Effective mass along ∇x from the ground state's density, in a hexagonal lattice with plane group p6

In the infinite continuum, H = −∇² + (∇²√ρ)/√ρ has ground state √ρ, where

ρ = 1 + 0.2 C₁ + 0.2 C₂ + 0.2 C₃
C₁ = cos x + cos y + cos(x − y)
C₂ = cos 2x + cos 2y + cos(2x − 2y)
C₃ = cos(3x − 2y) + cos(2x + y) + cos(x − 3y)

The coordinates are the phases of the reciprocal basis vectors, in which ∇² = ∂x² + ∂x∂y + ∂y². For small k along ∇x the lowest band is φ|k|². Bound φ = m/m*, which is also a mean-field condensate's superfluid fraction at this density.

Bounds are rounded outwards (lower ones down, upper ones up). Percentages come from the printed numbers.

For periodic u, the state √ρ exp(iκ(x + u)) has energy κ²J, where J = ⟨ρ|∇(x + u)|²⟩ is a mean over the cell. The best u is exact to order κ², so φ = min J. Subdivision and a term-by-term estimate prove 0.09 ≤ ρ ≤ 2.8, so φ ≥ 0.09. By Cauchy–Schwarz, any conserved current also gives a lower bound. A uniform one gives φ ≥ 1/⟨1/ρ⟩ ≥ 0.79. At fixed x, ρ averages to 1 + 0.2 cos x + 0.2 cos 2x, so the best u(x) gives the harmonic mean of that, φ ≤ 0.965.

Any u has a residual r = ∇·ρ∇(x + u), and correcting it would lower J by exactly ⟨r (−∇·ρ∇)⁻¹ r⟩. Replacing ρ there by its extremes puts the minimum between J − R/0.09 and J − R/2.8, where R = ⟨r (−∇²)⁻¹ r⟩. These 35 waves are needed, with −∇²f = tf:

wave | t | mean square
f₁ = sin x | 1 | 1/2
f₂ = sin(x − y) | 1 | 1/2
f₃ = sin y | 1 | 1/2
f₄ = sin 2x | 4 | 1/2
f₅ = sin(2x − 2y) | 4 | 1/2
f₆ = sin 2y | 4 | 1/2
f₇ = sin(3x − 2y) | 7 | 1/2
f₈ = sin(2x + y) | 7 | 1/2
f₉ = sin(x − 3y) | 7 | 1/2
f₁₀ = sin(2x − y) | 3 | 1/2
f₁₁ = sin(x + y) | 3 | 1/2
f₁₂ = sin(x − 2y) | 3 | 1/2
f₁₃ = sin(3x − y) | 7 | 1/2
f₁₄ = sin(2x − 3y) | 7 | 1/2
f₁₅ = sin(x + 2y) | 7 | 1/2
f₁₆ = sin 3x | 9 | 1/2
f₁₇ = sin(3x − 3y) | 9 | 1/2
f₁₈ = sin 3y | 9 | 1/2
f₁₉ = sin(4x − 2y) | 12 | 1/2
f₂₀ = sin(2x + 2y) | 12 | 1/2
f₂₁ = sin(4x − y) | 13 | 1/2
f₂₂ = sin(4x − 3y) | 13 | 1/2
f₂₃ = sin(3x + y) | 13 | 1/2
f₂₄ = sin(3x − 4y) | 13 | 1/2
f₂₅ = sin(x + 3y) | 13 | 1/2
f₂₆ = sin 4x | 16 | 1/2
f₂₇ = sin(5x − 2y) | 19 | 1/2
f₂₈ = sin(2x + 3y) | 19 | 1/2
f₂₉ = sin(5x − y) | 21 | 1/2
f₃₀ = sin(5x − 4y) | 21 | 1/2
f₃₁ = sin(4x + y) | 21 | 1/2
f₃₂ = sin(4x − 5y) | 21 | 1/2
f₃₃ = sin(x + 4y) | 21 | 1/2
f₃₄ = sin(6x − 4y) | 28 | 1/2
f₃₅ = sin(4x + 2y) | 28 | 1/2

∇x·∇C₁ = −f₁ − 0.5 f₂ − 0.5 f₃, ∇x·∇C₂ = −2 f₄ − f₅ − f₆ and ∇x·∇C₃ = −2 f₇ − 2.5 f₈ + 0.5 f₉. So u = 0 has r = −0.2 f₁ − 0.1 f₂ − 0.1 f₃ − 0.4 f₄ − 0.2 f₅ − 0.2 f₆ − 0.4 f₇ − 0.5 f₈ + 0.1 f₉ and R = 0.2²×(1/2)/1 + 0.1²×(1/2)/1 + 0.1²×(1/2)/1 + 0.4²×(1/2)/4 + 0.2²×(1/2)/4 + 0.2²×(1/2)/4 + 0.4²×(1/2)/7 + 0.5²×(1/2)/7 + 0.1²×(1/2)/7 ≈ 0.09000, giving 0.000 ≤ φ ≤ 0.968, which gains nothing from below. Next vary u in f₁, f₄, f₇ and f₈.

−∇·(C₁∇f₁) = (1/4) f₂ + (1/4) f₃ + f₄ + (3/4) f₁₀ + (3/4) f₁₁
−∇·(C₂∇f₁) = (1/2) f₁ + f₇ + f₁₅ + (3/2) f₁₆
−∇·(C₃∇f₁) = (1/2) f₅ + (3/4) f₁₁ + (1/4) f₁₄ + (3/4) f₁₈ + (3/2) f₁₉ + (7/4) f₂₃
−∇·(C₁∇f₄) = f₁ + (5/2) f₈ + (3/2) f₁₀ + (3/2) f₁₁ + (5/2) f₁₃ + 3 f₁₆
−∇·(C₂∇f₄) = f₅ + f₆ + 3 f₁₉ + 3 f₂₀ + 4 f₂₆
−∇·(C₃∇f₄) = (1/2) f₃ + (3/2) f₁₇ + (5/2) f₂₅ + 4 f₂₇ + (9/2) f₃₁
−∇·(C₁∇f₇) = (5/2) f₅ + (9/4) f₁₀ + (13/4) f₁₃ + (15/4) f₁₇ + (9/2) f₁₉ + (19/4) f₂₂
−∇·(C₂∇f₇) = f₁ + (3/2) f₁₂ + 3 f₁₆ + 4 f₂₄ + (11/2) f₂₇ + 6 f₃₀
−∇·(C₃∇f₇) = (7/4) f₈ + (7/4) f₉ + (21/4) f₂₉ + (21/4) f₃₂ + 7 f₃₄
−∇·(C₁∇f₈) = (5/2) f₄ + (9/4) f₁₁ + (13/4) f₁₅ + (15/4) f₁₆ + (9/2) f₂₀ + (19/4) f₂₃
−∇·(C₂∇f₈) = f₃ + (3/2) f₁₀ + 3 f₁₈ + 4 f₂₁ + (11/2) f₂₈ + 6 f₃₁
−∇·(C₃∇f₈) = (7/4) f₇ − (7/4) f₉ + (21/4) f₂₉ + (21/4) f₃₃ + 7 f₃₅

With coefficients c₁, c₄, c₇ and c₈, J = 1 + 0.2 c₁ + 0.4 c₄ + 0.4 c₇ + 0.5 c₈ + 0.55 c₁² + 0.2 c₁c₄ + 0.2 c₁c₇ + 2 c₄² + 0.5 c₄c₈ + 3.5 c₇² + 0.35 c₇c₈ + 3.5 c₈². Near its minimum, u = −0.16 f₁ − 0.08 f₄ − 0.05 f₇ − 0.06 f₈ has J ≈ 0.942 and
r = 0.002 f₁ − 0.092 f₂ − 0.072 f₃ − 0.018 f₄ − 0.143 f₅ − 0.184 f₆ + 0.003 f₇ − 0.0225 f₈ + 0.0965 f₉ + 0.0885 f₁₀ + 0.099 f₁₁ + 0.015 f₁₂ + 0.0725 f₁₃ + 0.008 f₁₄ + 0.071 f₁₅ + 0.171 f₁₆ + 0.0615 f₁₇ + 0.06 f₁₈ + 0.141 f₁₉ + 0.102 f₂₀ + 0.048 f₂₁ + 0.0475 f₂₂ + 0.113 f₂₃ + 0.04 f₂₄ + 0.04 f₂₅ + 0.064 f₂₆ + 0.119 f₂₇ + 0.066 f₂₈ + 0.1155 f₂₉ + 0.06 f₃₀ + 0.144 f₃₁ + 0.0525 f₃₂ + 0.063 f₃₃ + 0.07 f₃₄ + 0.084 f₃₅.
Then R ≈ 0.0240 (its largest parts being 18% from f₂, 18% from f₆ and 11% from f₃), so 0.67 ≤ φ ≤ 0.94. The best u has the symmetry of ∇x·∇ρ, and all such waves up to a cutoff give:

symmetrized waves in u | J ≤ | φ ≥ | φ ≤ | width/(1 − φ) | time
15 with t ≤ 7 | 0.923 | 0.831 | 0.920 | 101% | 1 ms
36 with t ≤ 19 | 0.916 | 0.890 | 0.915 | 28% | 1 ms
81 with t ≤ 43 | 0.9126 | 0.9105 | 0.9125 | 2.3% | 6 ms
180 with t ≤ 97 | 0.91220 | 0.91203 | 0.91219 | 0.18% | 8 ms
384 with t ≤ 211 | 0.9121641 | 0.9121579 | 0.9121639 | 0.0068% | 16 ms

So 1.0962942 ≤ m*/m ≤ 1.0963015. Second order in ρ − 1 gives 1 − 0.09000, which is provably too low, by about 2.5% of 1 − φ.

Changing the modulation gives:

ρ | second order | certified φ
1 + 0.1 C₁ + 0.1 C₂ + 0.1 C₃ | 0.9775 | [0.9790, 0.9791]
1 − 0.1 C₁ − 0.1 C₂ − 0.1 C₃ | 0.9775 | [0.9707, 0.9708]
1 + 0.2 C₂ + 0.2 C₃ | 0.9400 | [0.9383, 0.9384]
1 + 0.2 C₁ + 0.2 C₃ | 0.9400 | [0.9348, 0.9349]
1 + 0.2 C₁ + 0.2 C₂ | 0.9400 | [0.9457, 0.9458]